Intermediate Hamiltonians for the Pöschl–Teller well

In the continuum in three dimensions, H = −∇² + V(r) (ħ = 1, mass ½), with V(r) = −240 sech²(r). Bound the lowest level E with ℓ = 0 and with ℓ = 1, by splitting off a solvable Coulomb Hamiltonian H₀ and projecting the rest on N functions. Errors, in brackets, are relative to the binding energy.

Bounds are rounded outwards (lower ones down, upper ones up), and the Sturmians' κ and Z in the safe direction. Errors come from the printed numbers.

Write H = H₀ + W with W > 0. By Cauchy–Schwarz, W ≥ Σ|i⟩(B⁻¹)ᵢⱼ⟨j| for any N functions, where Bᵢⱼ = ⟨i|1/W|j⟩. Bazley takes H₀'s lowest eigenstates, so the levels are bounded below by those of an N×N matrix, but capped at the first level of H₀ that is left out. Ritz's upper bound uses ⟨i|W|j⟩ in place of B⁻¹. Integrals and eigenvalues are enclosed in interval arithmetic, and errors are measured from the middle of a validated node count's interval. The tables give that matrix's lowest eigenvalue, the cap, and the resulting bounds.

For ℓ = 0, −196.000001 < E < −195.999999, and the next level is between −144.01 and −143.99. The base potential −114/r leaves W = 114/r − 240 sech²(r). H₀'s levels begin −3249, −812.25 and −361, and its first two reduced radial functions are r e^(−57r) and (1 − 57r/2)r e^(−57r/2). In the first, ⟨1/W⟩ ≈ 0.0002496155, whose inverse 4006.16 replaces ⟨W⟩ ≈ 6258.22. For N = 2, with normalized functions, B ≈ [[0.0002496155, −0.0001066083], [−0.0001066083, 0.001254501]] and B⁻¹ ≈ [[4157.04, 353.268], [353.268, 827.151]].
N | matrix's lowest | cap | lower | Ritz | lower, next level
1 | 757.2 | −812.25 | −813 (315%) | 3010 (1640%) | −813 (465%)
2 | −107.9 | −361 | −361 (84%) | −33 (83%) | −361 (151%)
3 | −195.073 | −3249/16 | −203.1 (3.6%) | −179 (8.7%) | −204 (42%)
4 | −196.439 | −129.96 | −196.44 (0.22%) | −195.73 (0.14%) | −152.8 (6.1%)
6 | −196.403 | −3249/49 | −196.41 (0.21%) | −195.75 (0.13%) | −145.1 (0.76%)
The cap sets the lower bound on E at N = 1, 2 and 3.

The deeper base −190/r, tuned for N = 6, has the levels −9025, −9025/4 and −9025/9. In its lowest state, ⟨1/W⟩ ≈ 0.0000853869, whose inverse 11711.4 replaces ⟨W⟩ ≈ 17810.1. For N = 2, with normalized functions, B ≈ [[0.0000853869, −0.0000332975], [−0.0000332975, 0.000366704]] and B⁻¹ ≈ [[12141.3, 1102.46], [1102.46, 2827.10]].
N | matrix's lowest | cap | lower | Ritz | lower, next level
1 | 2686.4 | −9025/4 | −2257 (1050%) | 8786 (4580%) | −2257 (1470%)
2 | 159.8 | −9025/9 | −1003 (412%) | 327 (267%) | −1003 (597%)
3 | −127.8 | −9025/16 | −565 (188%) | −97 (51%) | −565 (292%)
4 | −186.22 | −361 | −361 (84%) | −178 (9.2%) | −361 (151%)
6 | −196.226 | −9025/49 | −196.23 (0.12%) | −195.84 (0.082%) | −185 (28%)
The cap sets the lower bound on E at N = 1, 2, 3 and 4.

Bound Coulomb states are not complete, but the Sturmians Sₙ, which are r e^(−κr) times Laguerre polynomials orthonormal in the weight 1/r, are. With a base −Z/r, they make H₀ + κ² diagonal, with entries 2κ(n + 1) − Z for n = 0, 1, …. Projecting W on Sₙ/r then proves E ≥ −κ² if that diagonal plus B⁻¹ is positive, and no omitted entry is negative. Any Z ≥ 108 keeps W positive, and Z is taken about as large as the omitted entries allow. The Ritz column uses its own κ, at which −κ² is its result. For N = 1, κ = 28.5 and Z = 114 give the entries −57 and 0, and B⁻¹ ≈ 105.250 lifts the first to 48. For N = 2, κ = 19 and Z = 114 give the entries −76, −38 and 0. Then B ≈ [[0.009940143, −0.0009957489], [−0.0009957489, 0.01164377]], and the sum [[25.4714, 8.67761], [8.67761, 48.6249]] has determinant 1200.
N | κ | Z | lower | Sturmian Ritz | time
1 | 28.5 | 114 | −813 (315%) | −116 (41%) | 90 ms
2 | 19 | 114 | −361 (84%) | −172 (12%) | 0.2 s
3 | 14.25 | 114 | −203.1 (3.6%) | −190.7 (2.7%) | 0.4 s
4 | 14.00018 | 140 | −196.0051 (0.0026%) | −195.49 (0.26%) | 0.9 s
6 | 14.0000014 | 196 | −196.000040 (0.000020%) | −195.9955 (0.0023%) | 1.1 s
From below, four Sturmians beat the best result with six bound states.

For ℓ = 1, −168.357647 < E < −168.357646, and the next level is between −120.383 and −120.382. With the base −114/r, H₀'s levels begin −812.25, −361 and −3249/16, and its first two reduced radial functions are r²e^(−57r/2) and (1 − 19r/2)r²e^(−19r). In the first, ⟨1/W⟩ ≈ 0.000997294, whose inverse 1002.71 replaces ⟨W⟩ ≈ 1386.69. For N = 2, with normalized functions, B ≈ [[0.000997294, −0.000522512], [−0.000522512, 0.00408774]] and B⁻¹ ≈ [[1074.69, 137.371], [137.371, 262.193]].
N | matrix's lowest | cap | lower | Ritz | lower, next level
1 | 190.5 | −361 | −361 (114%) | 575 (442%) | −361 (200%)
2 | −145.1 | −3249/16 | −204 (21%) | −100 (41%) | −204 (69%)
3 | −171.53 | −129.96 | −171.6 (1.9%) | −165.9 (1.5%) | −130.0 (8.0%)
4 | −169.304 | −90.25 | −169.31 (0.57%) | −168.02 (0.20%) | −121.6 (1.0%)
6 | −168.541 | −3249/64 | −168.55 (0.11%) | −168.303 (0.032%) | −121.30 (0.76%)
The cap sets the lower bound on E at N = 1 and 2.

The deeper base −190/r, tuned for N = 6, has the levels −9025/4, −9025/9 and −9025/16. In its lowest state, ⟨1/W⟩ ≈ 0.00030123703, whose inverse 3319.64 replaces ⟨W⟩ ≈ 4273.29. For N = 2, with normalized functions, B ≈ [[0.000301237, −0.000120108], [−0.000120108, 0.000854525]] and B⁻¹ ≈ [[3516.73, 494.295], [494.295, 1239.72]].
N | matrix's lowest | cap | lower | Ritz | lower, next level
1 | 1063.4 | −9025/9 | −1003 (496%) | 2018 (1300%) | −1003 (733%)
2 | 37.2 | −9025/16 | −565 (236%) | 120 (171%) | −565 (369%)
3 | −130.8 | −361 | −361 (114%) | −111 (34%) | −361 (200%)
4 | −165.45 | −9025/36 | −251 (49%) | −161.8 (3.9%) | −251 (109%)
6 | −168.358443 | −9025/64 | −168.35845 (0.00048%) | −168.3563 (0.00080%) | −142 (18%)
The cap sets the lower bound on E at N = 1, 2, 3 and 4.

With Sturmians, the entries are 2κ(n + 2) − Z. For N = 1, κ = 19 and Z = 114 give the entries −38 and 0, and B⁻¹ ≈ 87.3605 lifts the first to 49. For N = 2, κ = 14.3 and Z = 114 give the entries −56.8, −28.2 and 0.4. Then B ≈ [[0.01282465, −0.003177007], [−0.003177007, 0.01780372]], and the sum [[24.7812, 14.5579], [14.5579, 30.5658]] has determinant 550.
N | κ | Z | lower | Sturmian Ritz | time
1 | 19 | 114 | −361 (114%) | −112 (33%) | 80 ms
2 | 14.3 | 114 | −205 (22%) | −152 (9.7%) | 0.2 s
3 | 12.9786 | 129 | −168.445 (0.052%) | −166.0 (1.4%) | 0.3 s
4 | 12.97573 | 155 | −168.370 (0.0073%) | −168.306 (0.031%) | 0.5 s
6 | 12.9752754 | 207 | −168.35778 (0.000079%) | −168.3562 (0.00086%) | 0.9 s
From below, six Sturmians beat the best result with six bound states.